Testing 14 moments of two boson modes

The a are boson annihilation operators. Does any state have these means?
  (a) ⟨a₁⟩ = −0.35, ⟨a₂⟩ = 0.5, ⟨a₁†a₁⟩ = 0.45, ⟨a₂†a₁⟩ = 0.5, ⟨a₂†a₂⟩ = 0.3, ⟨a₂†a₁²⟩ = −0.6, ⟨a₂†a₂²⟩ = −0.4, ⟨a₁†²a₁²⟩ = 0.2, ⟨a₂†a₁a₂⟩ = −0.8, ⟨a₂†²a₁²⟩ = 0.4, ⟨a₂†²a₂²⟩ = 0.4, ⟨a₂†²a₁a₂⟩ = 0.2, ⟨a₁†a₂†a₁²⟩ = 0.6, ⟨a₁†a₂†a₁a₂⟩ = 0.2
  (b) ⟨a₁⟩ = 0.9, ⟨a₂⟩ = −0.3, ⟨a₁†a₁⟩ = 2.1, ⟨a₂†a₁⟩ = 0.35, ⟨a₂†a₂⟩ = 0.1, ⟨a₂†a₁²⟩ = 0.3, ⟨a₂†a₂²⟩ = −0.4, ⟨a₁†²a₁²⟩ = 0.8, ⟨a₂†a₁a₂⟩ = 0.05, ⟨a₂†²a₁²⟩ = −0.5, ⟨a₂†²a₂²⟩ = 0.1, ⟨a₂†²a₁a₂⟩ = 0.8, ⟨a₁†a₂†a₁²⟩ = −0.4, ⟨a₁†a₂†a₁a₂⟩ = 0.55
  (c) ⟨a₁⟩ = −0.15, ⟨a₂⟩ = −0.4, ⟨a₁†a₁⟩ = 0.45, ⟨a₂†a₁⟩ = 0.2, ⟨a₂†a₂⟩ = 0.5, ⟨a₂†a₁²⟩ = 0.3, ⟨a₂†a₂²⟩ = 0, ⟨a₁†²a₁²⟩ = 0.2, ⟨a₂†a₁a₂⟩ = −0.15, ⟨a₂†²a₁²⟩ = 0, ⟨a₂†²a₂²⟩ = 0, ⟨a₂†²a₁a₂⟩ = 0, ⟨a₁†a₂†a₁²⟩ = −0.1, ⟨a₁†a₂†a₁a₂⟩ = 0.05
  (d) ⟨a₁⟩ = −0.4, ⟨a₂⟩ = −0.5, ⟨a₁†a₁⟩ = 0.6, ⟨a₂†a₁⟩ = 0.6, ⟨a₂†a₂⟩ = 0.9, ⟨a₂†a₁²⟩ = −0.4, ⟨a₂†a₂²⟩ = −0.4, ⟨a₁†²a₁²⟩ = 0.4, ⟨a₂†a₁a₂⟩ = −0.2, ⟨a₂†²a₁²⟩ = 0.4, ⟨a₂†²a₂²⟩ = 0.4, ⟨a₂†²a₁a₂⟩ = 0.2, ⟨a₁†a₂†a₁²⟩ = 0.2, ⟨a₁†a₂†a₁a₂⟩ = 0.1

(a) For A = x₁·a₂† + x₂·a₁†² + x₃·a₁†a₂† + x₄·a₂†² with real x, every state has ⟨A†A⟩ = xᵀMx ≥ 0. Here Mᵢⱼ is the real part of ⟨Oᵢ†Oⱼ⟩, for the operators O in A. The given means are real, so the adjoint of each operator has the same mean:
  M₁₁ = 1 + ⟨a₂†a₂⟩; M₁₂ = ⟨a₂†a₁²⟩; M₁₃ = ⟨a₁⟩ + ⟨a₂†a₁a₂⟩; M₁₄ = 2⟨a₂⟩ + ⟨a₂†a₂²⟩
  M₂₂ = 2 + 4⟨a₁†a₁⟩ + ⟨a₁†²a₁²⟩; M₂₃ = 2⟨a₂†a₁⟩ + ⟨a₁†a₂†a₁²⟩; M₂₄ = ⟨a₂†²a₁²⟩
  M₃₃ = 1 + ⟨a₁†a₁⟩ + ⟨a₂†a₂⟩ + ⟨a₁†a₂†a₁a₂⟩; M₃₄ = 2⟨a₂†a₁⟩ + ⟨a₂†²a₁a₂⟩
  M₄₄ = 2 + 4⟨a₂†a₂⟩ + ⟨a₂†²a₂²⟩
With the given numbers, M = [[1.3, −0.6, −1.15, 0.6], [−0.6, 4, 1.6, 0.4], [−1.15, 1.6, 1.95, 1.2], [0.6, 0.4, 1.2, 3.6]]. No principal 2 × 2 minor is negative. Completing squares,
  20xᵀMx = (2/9)(3x₁ + 2x₂ + 6x₃ + 18x₄)² + (1/216)(72x₁ − 40x₂ − 81x₃)² + (1/360)(344x₂ + 15x₃)² − (34696/135)x₂².

The squared forms are independent, so a negative coefficient makes xᵀMx negative for some x, and no state has these means. For example, A = 3a₂† + 4a₁†a₂† − a₁†² − 2a₂†² demands 35 + 24⟨a₁⟩ − 24⟨a₂⟩ − 48⟨a₂†a₁⟩ + 20⟨a₁†a₁⟩ + 41⟨a₂†a₂⟩ + 24⟨a₂†a₁a₂⟩ − 6⟨a₂†a₁²⟩ − 12⟨a₂†a₂²⟩ − 16⟨a₂†²a₁a₂⟩ + 4⟨a₂†²a₁²⟩ + 16⟨a₁†a₂†a₁a₂⟩ − 8⟨a₁†a₂†a₁²⟩ + ⟨a₁†²a₁²⟩ + 4⟨a₂†²a₂²⟩ ≥ 0, but 35 + 24·(−0.35) − 24·0.5 − 48·0.5 + 20·0.45 + 41·0.3 + 24·(−0.8) − 6·(−0.6) − 12·(−0.4) − 16·0.2 + 4·0.4 + 16·0.2 − 8·0.6 + 0.2 + 4·0.4 = −0.3.

(b) With the given numbers, M = [[1.1, 0.3, 0.95, −1], [0.3, 11.2, 0.3, −0.5], [0.95, 0.3, 3.75, 1.5], [−1, −0.5, 1.5, 2.5]]. Completing squares,
  20xᵀMx = 2(−2x₁ − x₂ + 3x₃ + 5x₄)² + (1/14)(14x₁ + 2x₂ + 31x₃)² + (1/10864)(1552x₂ + 53x₃)² − (18471/1552)x₃².

No state has these means: A = 2a₂† − a₁†a₂† + a₂†² demands 7 − 4⟨a₁⟩ + 8⟨a₂⟩ − 4⟨a₂†a₁⟩ + ⟨a₁†a₁⟩ + 9⟨a₂†a₂⟩ − 4⟨a₂†a₁a₂⟩ + 4⟨a₂†a₂²⟩ − 2⟨a₂†²a₁a₂⟩ + ⟨a₁†a₂†a₁a₂⟩ + ⟨a₂†²a₂²⟩ ≥ 0, but 7 − 4·0.9 + 8·(−0.3) − 4·0.35 + 2.1 + 9·0.1 − 4·0.05 + 4·(−0.4) − 2·0.8 + 0.55 + 0.1 = −0.15.

(c) With the given numbers, M = [[1.5, 0.3, −0.3, −0.8], [0.3, 4, 0.3, 0], [−0.3, 0.3, 2, 0.4], [−0.8, 0, 0.4, 4]]. Completing squares,
  10xᵀMx = (2/5)(−2x₁ + x₃ + 10x₄)² + (1/40)(3x₁ + 40x₂ + 3x₃)² + (1/21080)(527x₁ − 97x₃)² + (49877/2635)x₃².

No square has a negative coefficient, which proves nothing by itself. But the means are those of (−2 + 2a₁† + 3a₂† − a₁†a₂† + a₁†²)|0⟩, of squared norm 20.

(d) With the given numbers, M = [[1.9, −0.4, −0.6, −1.4], [−0.4, 4.8, 1.4, 0.4], [−0.6, 1.4, 2.6, 1.4], [−1.4, 0.4, 1.4, 6]]. Completing squares,
  10xᵀMx = (2/13)(−3x₁ + 7x₂ + 13x₃ + 7x₄)² + (1/2977)(229x₁ − 10x₂ − 140x₄)² + (102/23587)(−9x₂ + 103x₄)² + (4128/103)x₂².

The means pass, and are those of (−a₁† − 2a₂† + a₁†a₂† + a₁†² + a₂†²)|0⟩, of squared norm 10.